Bounding an observable with 2-RDM conditions: 6 electrons in 6 orbitals of the molecule B=CN

The molecule CH₄BN (SMILES B=CN). Bond lengths in Å: B–C 1.39; B–H4 1.15. We keep 6 electrons in 6 localized RHF/def2-SVP orbitals, and freeze the other 16. Filled in the mean field: 1 = σ(B–H4), 2 = sp(N), 3 = π(B–C). Empty: 4 = p(B), 5 = π*(B–C), 6 = σ*(B–H4).

H = Σ h_pq E_pq + ½ Σ (pq|rs)(E_pq E_rs − δ_qr E_ps), where E_pq = a_p†a_q + b_p†b_q, and a and b annihilate up and down electrons. Our bounds are for this finite model, defined by these rounded integrals, with h_pq = h_qp, (pq|rs) = (qp|rs) = (rs|pq) and all others zero. Repulsion integrals under 3 were replaced by their mean field. All energies are in millihartree.
h11 = −2163, h22 = −1951, h33 = −1839, h44 = −1729, h55 = −1611, h66 = −1300, h13 = 1, h14 = 8, h16 = −86, h23 = 65, h24 = −5, h25 = −6, h26 = −3, h35 = −7, h46 = −5, h56 = −8
(11|11) = 641, (11|22) = 155, (11|33) = 303, (11|44) = 424, (11|55) = 336, (11|66) = 617, (22|22) = 686, (22|33) = 249, (22|44) = 194, (22|55) = 276, (22|66) = 160, (33|33) = 422, (33|44) = 360, (33|55) = 420, (33|66) = 315, (44|44) = 488, (44|55) = 374, (44|66) = 433, (55|55) = 445, (55|66) = 345, (66|66) = 644
(13|13) = 13, (14|14) = 42, (15|15) = 26, (16|16) = 140, (23|23) = 6, (25|25) = 25, (34|34) = 12, (35|35) = 116, (36|36) = 10, (45|45) = 14, (46|46) = 34, (56|56) = 21
(11|16) = −42, (11|23) = 18, (11|24) = 5, (11|25) = 32, (11|26) = 3, (11|35) = 90, (22|14) = −4, (22|16) = 17, (22|23) = −14, (22|24) = −10, (22|25) = −89, (22|26) = −3, (22|35) = −59, (33|16) = 52, (33|23) = −3, (33|24) = 3, (33|25) = 28, (33|35) = −37, (44|16) = 76, (44|23) = 14, (44|24) = 6, (44|25) = 31, (44|35) = 61, (55|16) = 57, (55|23) = −4, (55|25) = 27, (55|35) = −38, (66|16) = −55, (66|23) = 18, (66|24) = 5, (66|25) = 32, (66|26) = 3, (66|35) = 89
(12|13) = 3, (12|15) = 5, (12|56) = 4, (13|15) = 18, (13|36) = 10, (13|56) = 15, (14|46) = 34, (15|26) = 3, (15|36) = 14, (15|56) = 21, (16|23) = 4, (16|25) = 7, (16|35) = 18, (23|35) = 21, (24|25) = 3, (25|35) = 5, (26|56) = 3, (34|45) = 11, (36|56) = 14

We want two-sided bounds on A = m2n5, a charge correlation of sp(N) and π*(B–C), in the lowest singlet. Which conditions matter for it? The variational 2-RDM (two-electron reduced density matrix) lower bound, or bootstrap, is a semidefinite program. Its unknowns are the one- and two-body moments (expectation values), and it minimizes ⟨H⟩ under conditions that the true state meets. The moments that it finds, the minimizer, need not be those of any state. They can be taken real, and averaged over spin rotations. We start with the sum rules ⟨N⟩ = 6, ⟨E_pq N⟩ = 6⟨E_pq⟩ and ⟨S²⟩ = 0, and with ⟨O†O⟩ ≥ 0 for every O that removes two electrons (the P condition), adds two (Q) or moves one (G). To bound A, we minimize ⟨A⟩ or ⟨−A⟩ instead, with the ceiling ⟨H⟩ ≤ −7401.91, which is just above the energy of CI in the configurations 222000, 220020, 022002, 022200, 121011, 211020, 220200, 202020, 020022, 022020, 112011 and 020220. We build several such CI states with the help of the exact eigenvector, and pick one with a small error. At each step we try further conditions, going on to larger ones, up to a limit, if none gains much. We shortlist them by their results, and from that list keep the cheapest that narrows the range at least two thirds as much as the best. Tables also give the gain in the energy bound.

For orbital 1, say, α1 = a1†a1, β1 = b1†b1, α1′ = 1 − α1, n1 = E11, m1 = 2 − n1, S1 is its spin, and z1 and d1 project on zero and double occupation. A configuration lists the number of electrons in each orbital. We compare with a trial state, here the lowest singlet eigenvector, at −7402.000. Its main configurations, with their weights rounded down, are 222000 96.0%, 220020 2.9%, 022002 0.56%, 022200 0.11%, 121011 0.10%, 211020 0.09%. Numbers are computed in floating point unless they are called proved. Proved bounds are rounded outwards. Unproved energies and gains can be off by 1 in their last digit, as we round them so that they add up. Working uses the printed numbers, an expectation value given without working uses the unrounded moments, and a 0 may be a small number rounded.

The trial state has ⟨A⟩ = 0.00325. Adding λA to H, made Hermitian, would change its energy by λ⟨A⟩ − ½χλ² to second order, with χ = 0.0176 per hartree. So actual states with a small extra energy g can shift ⟨A⟩ by about √(2χg). P, Q and G bound the energy by −7403.866, which is g = 1.956 below the ceiling, and that suggests a range of ±0.00830. Diagonalizing H + λA for all λ shows that actual singlet states within that g shift it by −0.00325 and +0.01385 at most.

Step 1. The range is 0.00000 to 0.01993, a width of 0.01993. We always look at the end that is further from the trial state's value. Here that is the upper end, the minimizer of ⟨−A⟩. We show a few of the moments, rounded, in units of 10⁻⁵. We mostly pick ones that differ a lot from the trial state's, or that A or a test below depends on.
moment | meaning | trial state | minimizer
m2 | holes in sp(N) | 169 | 1023
z1 | σ(B–H4) empty | 723 | 871
m1n6 | holes in σ(B–H4) times electrons in σ*(B–H4) | 2444 | 3016
m2n5 | holes in sp(N) times electrons in π*(B–C) | 325 | 1993
E32 | an electron from sp(N) to π(B–C) | −881 | −1940
E32n5 | an electron from sp(N) to π(B–C), times electrons in π*(B–C) | −1720 | −3801
E52E53 | electrons from sp(N) to π*(B–C) and from π(B–C) to π*(B–C) | −4373 | −8206
Against the trial state, the minimizer changes the terms of H that move no electrons by +9.07. Among the others, it saves most on moving an electron from sp(N) to π(B–C) (−1.61), then a pair from σ(B–H4) to σ*(B–H4) (−1.55), then a pair from π(B–C) to π*(B–C) (−1.41).
With K = n4 + n5 + n6 electrons excited, ⟨K(K − 1)⟩/⟨K⟩ would be 1 for double excitations alone. It is 1.02 in the trial state and 1.36 in the minimizer, whose excitations come in larger bunches.

In the first two steps we search separately for broken equations ⟨[H, E_pq]⟩ = 0, and may reserve a numbered test for one of them, even if other kinds of test promise more. To find the other numbered tests, we scan thousands of simple inequalities at the minimizer, and pick a few that it breaks, favouring short ones with a large estimated gain.

(1) An eigenstate's energy doesn't change to first order when sp(N) is rotated into π(B–C), so ⟨[H, E32]⟩ = 0. We write out the commutator's largest terms, with the moments as plain numbers, and add the others last.
⟨[H, E32]⟩ = ⟨91 E52E53 + 81 m3 + 144 E32n5 − 161 m3E32 + 131 E32 − 5 E53² + 91 E52E35 + …⟩ = 91(−0.08206) + 81(0.07122) + 144(−0.03801) − 161(−0.0158) + 131(−0.0194) − 5(−0.35268) + 91(0.01909) + (−3.143) ≈ −6.812, which is impossible.

(2) X = β4 + α6 − α1′ takes integer values, so X(X − 1) ≥ 0.
⟨½X(X − 1)⟩ = ⟨α1′ − α1′β4 − α1′α6 + β4α6⟩ = 871 − 224 − 754 + 38 = −69, which is impossible. The trial state gives 49.

Erdahl's T2 condition is ⟨O†O + OO†⟩ ≥ 0 for any sum O of products of a creator followed by two annihilators. The three-body terms cancel.
(3) This tests the amplitude for moving two electrons from σ(B–H4) and π*(B–C) to π(B–C) and σ*(B–H4) with the T2 operators u = b1†a1b3, v = a6†a1a5 and w = b6†a1b5, writing (u,v) for ⟨u†v + vu†⟩.
(u,u) = ⟨α1β1′β3 + α1′β1β3′⟩ = ⟨β1′ − α1′β1′ + α1′β3′ − β1′β3′⟩ = 871 − 871 + 247 − 247 = 0
(v,v) = ⟨α1α5α6′ + α1′α5′α6⟩ = ⟨α5 − α1′α5 + α1′α6 − α5α6⟩ = 3816 − 259 + 754 − 202 = 4109
(w,w) = ⟨α1β5β6′ + α1′β5′β6⟩ = ⟨β5 − α1′β5 + α1′β6 − β5β6⟩ = 3816 − 259 + 754 − 202 = 4109
(u,v) = ⟨a6†b3†b1a5⟩ = −741
(u,w) = ⟨b3†b6†b5b1⟩ = −573
(v,w) = ⟨a5†b6†b5a6⟩ = 41
For O = 8u + v + w, (O,O) = 64(0) + 4109 + 4109 + 16(−741) + 16(−573) + 2(41) = −12724, which is impossible. The trial state gives 1453.

T1 is like T2, but for products of three annihilators. Braces limit O to some orbitals. Three sets in braces give the orbitals for each of O's three factors. Doublet or quartet limits O to that spin. We can ask that a few orbitals have a positive reduced density matrix, with only the electron numbers and spins that the other orbitals can complete. Its higher moments are new unknowns, shared with any other condition on those orbitals. A triangle inequality says that the probabilities of an occupation pattern on three spin orbitals and of its opposite have a nonnegative sum. The Brillouin conditions are ⟨[H, E_pq]⟩ = 0, which holds in any eigenstate.
A condition's cost is its number of Lagrange multipliers: one for an equation or inequality, and r(r + 1)/2 for each spin block with r rows, which makes 2034 for P, Q and G.
To search for good orbitals for a type of condition, we estimate the gains of many choices for the end that we look at, solve with up to three of the most promising, and list the best for that end. Other candidates may just take the orbitals of a numbered test. In all we solve with 19 conditions, and list 10. From a long list like this one we also drop some at random, but never the best of all for that end.
condition | cost | energy gain | least ⟨A⟩ | greatest ⟨A⟩ | width
(2) alone | 1 | 0.061 | 0.00000 | 0.01899 | 0.01899
(3) alone | 1 | 0.629 | 0.00001 | 0.01602 | 0.01601
(1) alone | 1 | 0.000 | 0.00085 | 0.01737 | 0.01652
(3) with any coefficients | 6 | 0.675 | 0.00002 | 0.01574 | 0.01572
Brillouin conditions | 15 | 0.000 | 0.00086 | 0.01727 | 0.01641
density matrix of {1,4,6} | 105 | 0.307 | 0.00000 | 0.01737 | 0.01737
T2 on {1,3}†{1,3}{5,6} | 172 | 1.007 | 0.00018 | 0.01366 | 0.01348
T1 on {1,4,5,6} | 220 | 0.485 | 0.00000 | 0.01596 | 0.01596
doublet T1 on {5,6}{1,3,6}{1,2,3,6} | 351 | 0.625 | 0.00002 | 0.01646 | 0.01644
all triangle inequalities | 440 | 0.084 | 0.00000 | 0.01883 | 0.01883
The Brillouin conditions close 0% of the energy gap, but 18% of the range. We keep T2 on {1,3}†{1,3}{5,6}.

Step 2. We look at the upper end, the minimizer of ⟨−A⟩. The unit is now 10⁻⁴.
moment | meaning | trial state | minimizer
m2 | holes in sp(N) | 17 | 71
m1n4 | holes in σ(B–H4) times electrons in p(B) | 49 | 83
m1n6 | holes in σ(B–H4) times electrons in σ*(B–H4) | 244 | 262
m2n5 | holes in sp(N) times electrons in π*(B–C) | 32 | 137
E32 | an electron from sp(N) to π(B–C) | −88 | −172
⟨K(K − 1)⟩/⟨K⟩ is 1.19, against 1.02 in the trial state.

(4) X = α4 + α6 + β6 − α1′ takes integer values, so X(X − 1) ≥ 0.
⟨½X(X − 1)⟩ = ⟨α1′ − α1′α4 − α1′α6 − α1′β6 + α4α6 + α4β6 + α6β6⟩ = 85 − 21 − 65 − 66 + 0 + 1 + 60 = −6, which is impossible. The trial state gives 1.9.

(5) X = n4 + n6 − m1, the electrons in σ(B–H4), p(B) and σ*(B–H4) less 2, takes integer values, so X² ≥ X.
⟨X⟩ = ⟨n4 + n6 − m1⟩ = 80 + 133 − 169 = 44
⟨X²⟩ = ⟨m1 + n4 + n6 + 2 z1 + 2 d4 + 2 d6 − 2 m1n4 − 2 m1n6 + 2 n4n6⟩ = 169 + 80 + 133 + 2(74) + 2(32) + 2(60) − 2(83) − 2(262) + 2(3) = 30
⟨½X(X − 1)⟩ = ½(30) − ½(44) = −7, which is impossible. The trial state gives 8.7.

We solve with 10 conditions, and list 7.
condition | cost | energy gain | least ⟨A⟩ | greatest ⟨A⟩ | width
(5) alone | 1 | 0.000 | 0.00018 | 0.01354 | 0.01336
Brillouin conditions | 15 | 0.001 | 0.00143 | 0.01142 | 0.00999
(5) for every choice of orbitals | 20 | 0.000 | 0.00018 | 0.01354 | 0.01336
density matrix of {1,4,6} | 105 | 0.149 | 0.00027 | 0.01253 | 0.01226
T1 on {2,5}{3,4}{2,3,4,5} | 146 | 0.072 | 0.00021 | 0.01312 | 0.01291
quartet T2 on {1,3,5,6} | 300 | 0.274 | 0.00058 | 0.01164 | 0.01106
quartet T2 on {1,2,3,5,6}†{1,5,6}{3,5,6} | 465 | 0.312 | 0.00061 | 0.01134 | 0.01073
We keep the Brillouin conditions.

Step 3. We look at the upper end, the minimizer of ⟨−A⟩. The unit is now 10⁻⁵.
moment | meaning | trial state | minimizer
n4 | electrons in p(B) | 314 | 1004
m1n6 | holes in σ(B–H4) times electrons in σ*(B–H4) | 2444 | 2640
m2n5 | holes in sp(N) times electrons in π*(B–C) | 325 | 1142
S2·S4 | spin correlation of sp(N) and p(B) | 0 | −188
E53² | a pair from π(B–C) to π*(B–C) | −34053 | −35220
⟨K(K − 1)⟩/⟨K⟩ is 1.26, against 1.02 in the trial state.

(6) This tests the amplitude for moving a pair from σ(B–H4) to p(B) with the T1 operators u = a1b1a6 and v = a4b4a6.
(u,u) = ⟨α1β1α6 + α1′β1′α6′⟩ = ⟨α6 + α1′β1′ − α1′α6 − β1′α6⟩ = 670 + 748 − 660 − 660 = 98
(v,v) = ⟨α4β4α6 + α4′β4′α6′⟩ = ⟨1 − α4 − β4 − α6 + α4β4 + α4α6 + β4α6⟩ = 100000 − 502 − 502 − 670 + 337 + 2 + 23 = 98688
(u,v) = ⟨a4†b4†b1a1⟩ = −3852
For O = 20u + v, (O,O) = 400(98) + 98688 + 40(−3852) = −16192, which is impossible. The trial state gives 16247.

(7) X = α2′ + β2′ + α3′ − β5 takes integer values, so X(X − 1) ≥ 0.
⟨½X(X − 1)⟩ = ⟨β5 + α2′β2′ + α2′α3′ + β2′α3′ − α2′β5 − β2′β5 − α3′β5⟩ = 3463 + 110 + 111 + 155 − 283 − 288 − 3335 = −67, which is impossible. The trial state gives 41.

T2′ extends T2 by letting each of its two squares add its own single annihilators, on any of the same orbitals, to O.
We solve with 12 conditions, and list 8.
condition | cost | energy gain | least ⟨A⟩ | greatest ⟨A⟩ | width
(7) alone | 1 | 0.000 | 0.00143 | 0.01115 | 0.00972
(6) alone | 1 | 0.027 | 0.00143 | 0.01115 | 0.00972
T1 on {6}{1,4}{1,4} | 11 | 0.091 | 0.00146 | 0.01065 | 0.00919
(7) for every choice of orbitals | 60 | 0.000 | 0.00143 | 0.01115 | 0.00972
density matrix of {2,3,5} | 105 | 0.018 | 0.00144 | 0.00990 | 0.00846
T1 on {1,2}{5,6}{2,3,6} | 246 | 0.014 | 0.00143 | 0.01085 | 0.00942
T2′ on {2,3,5}†{3,5}{2,3,5} | 510 | 0.004 | 0.00143 | 0.01019 | 0.00876
doublet T2 on {1,6}†{1,3,5}{2,3,5,6} | 820 | 0.281 | 0.00161 | 0.00959 | 0.00798
We keep the density matrix of {2,3,5}.

Step 4. We look at the upper end, the minimizer of ⟨−A⟩. The unit is now 10⁻⁴.
moment | meaning | trial state | minimizer
d5 | π*(B–C) doubly occupied | 314 | 357
n5 | electrons in π*(B–C) | 640 | 723
m1n6 | holes in σ(B–H4) times electrons in σ*(B–H4) | 244 | 263
m2n5 | holes in sp(N) times electrons in π*(B–C) | 32 | 99
E53² | a pair from π(B–C) to π*(B–C) | −3405 | −3538
⟨K(K − 1)⟩/⟨K⟩ is 1.19, against 1.02 in the trial state.

(8) This tests the amplitude for moving a pair from σ(B–H4) to p(B) with the T1 operators u = a1b1a6, v = a3b3a6 and w = a4b4a6.
(u,u) = ⟨α1β1α6 + α1′β1′α6′⟩ = ⟨α6 + α1′β1′ − α1′α6 − β1′α6⟩ = 67 + 75 − 66 − 66 = 10
(v,v) = ⟨α3β3α6 + α3′β3′α6′⟩ = ⟨α6 + α3′β3′ − α3′α6 − β3′α6⟩ = 67 + 334 − 10 − 10 = 381
(w,w) = ⟨α4β4α6 + α4′β4′α6′⟩ = ⟨1 − α4 − β4 − α6 + α4β4 + α4α6 + β4α6⟩ = 10000 − 31 − 31 − 67 + 26 + 0 + 2 = 9899
(u,v) = ⟨a3†b3†b1a1⟩ = 40
(u,w) = ⟨a4†b4†b1a1⟩ = −383
(v,w) = ⟨a4†b4†b3a3⟩ = −273
For O = 20u − 2v + w, (O,O) = 400(10) + 4(381) + 9899 − 80(40) + 40(−383) − 4(−273) = −2005, which is impossible. The trial state gives 1277.

(9) This tests the amplitude for moving two electrons from σ(B–H4) and π*(B–C) to π(B–C) and σ*(B–H4) with the T2 operators u = b5†a1a5, v = b6†a1a6 and w = b5†a3a6.
(u,u) = ⟨α1α5β5′ + α1′α5′β5⟩ = ⟨α5 − α1′α5 + α1′β5 − α5β5⟩ = 362 − 22 + 22 − 357 = 5
(v,v) = ⟨α1α6β6′ + α1′α6′β6⟩ = ⟨α6 − α1′α6 + α1′β6 − α6β6⟩ = 67 − 66 + 66 − 60 = 7
(w,w) = ⟨α3β5′α6 + α3′β5α6′⟩ = ⟨α6 + α3′β5 − α3′α6 − β5α6⟩ = 67 + 338 − 10 − 22 = 373
(u,v) = ⟨−a5†b6†b5a6⟩ = −5
(u,w) = ⟨a3†a6†a5a1⟩ = −61
(v,w) = ⟨−a3†b6†b5a1⟩ = 63
For O = 4u − 3v + w, (O,O) = 16(5) + 9(7) + 373 − 24(−5) + 8(−61) − 6(63) = −230, which is impossible. The trial state gives 65.

The stability condition is ⟨[O†, [H, O]]⟩ ≥ 0 for every combination O of the E_pq, which keeps N and S and so can't lower the energy.
We solve with 17 conditions, and list 10.
condition | cost | energy gain | least ⟨A⟩ | greatest ⟨A⟩ | width
(8) alone | 1 | 0.018 | 0.00144 | 0.00958 | 0.00814
T2 on {5,6}†{1,3}{5,6} | 172 | 0.066 | 0.00147 | 0.00946 | 0.00799
T1 on {1,3,4,6} | 220 | 0.276 | 0.00162 | 0.00831 | 0.00669
T2′ on {1,6}†{1,6}{3,5} | 336 | 0.236 | 0.00156 | 0.00852 | 0.00696
all triangle inequalities | 440 | 0.007 | 0.00144 | 0.00990 | 0.00846
T2′ on {1,4,6} | 606 | 0.056 | 0.00145 | 0.00965 | 0.00820
stability condition | 666 | 0.000 | 0.00144 | 0.00990 | 0.00846
density matrix of {1,3,5,6} | 860 | 0.643 | 0.00210 | 0.00616 | 0.00406
T1 on {1,3,4,5,6} | 875 | 0.458 | 0.00184 | 0.00719 | 0.00535
quartet T2 on {1,2,3,5,6}†{3,5,6}{1,2,5,6} | 1035 | 0.464 | 0.00190 | 0.00749 | 0.00559
We keep the density matrix of {1,3,5,6}.

For comparison, we add whole conditions to P, Q and G in place of ours.
condition | cost | energy gap | width | width with the Brillouin conditions too
all of T1 | 2695 | 0.393 | 0.00892 | 0.00582
all of T2′ | 30201 | 0.004 | 0.00366 | 0.00200

For the conditions that we kept, the Lagrange multipliers write A and −A as constants plus terms with nonnegative expectation values (sum-of-squares certificates, too long to print). Rounding them and the trial state, checking in exact arithmetic and rounding the result outwards proves 0.00209 ≤ ⟨A⟩ ≤ 0.00616.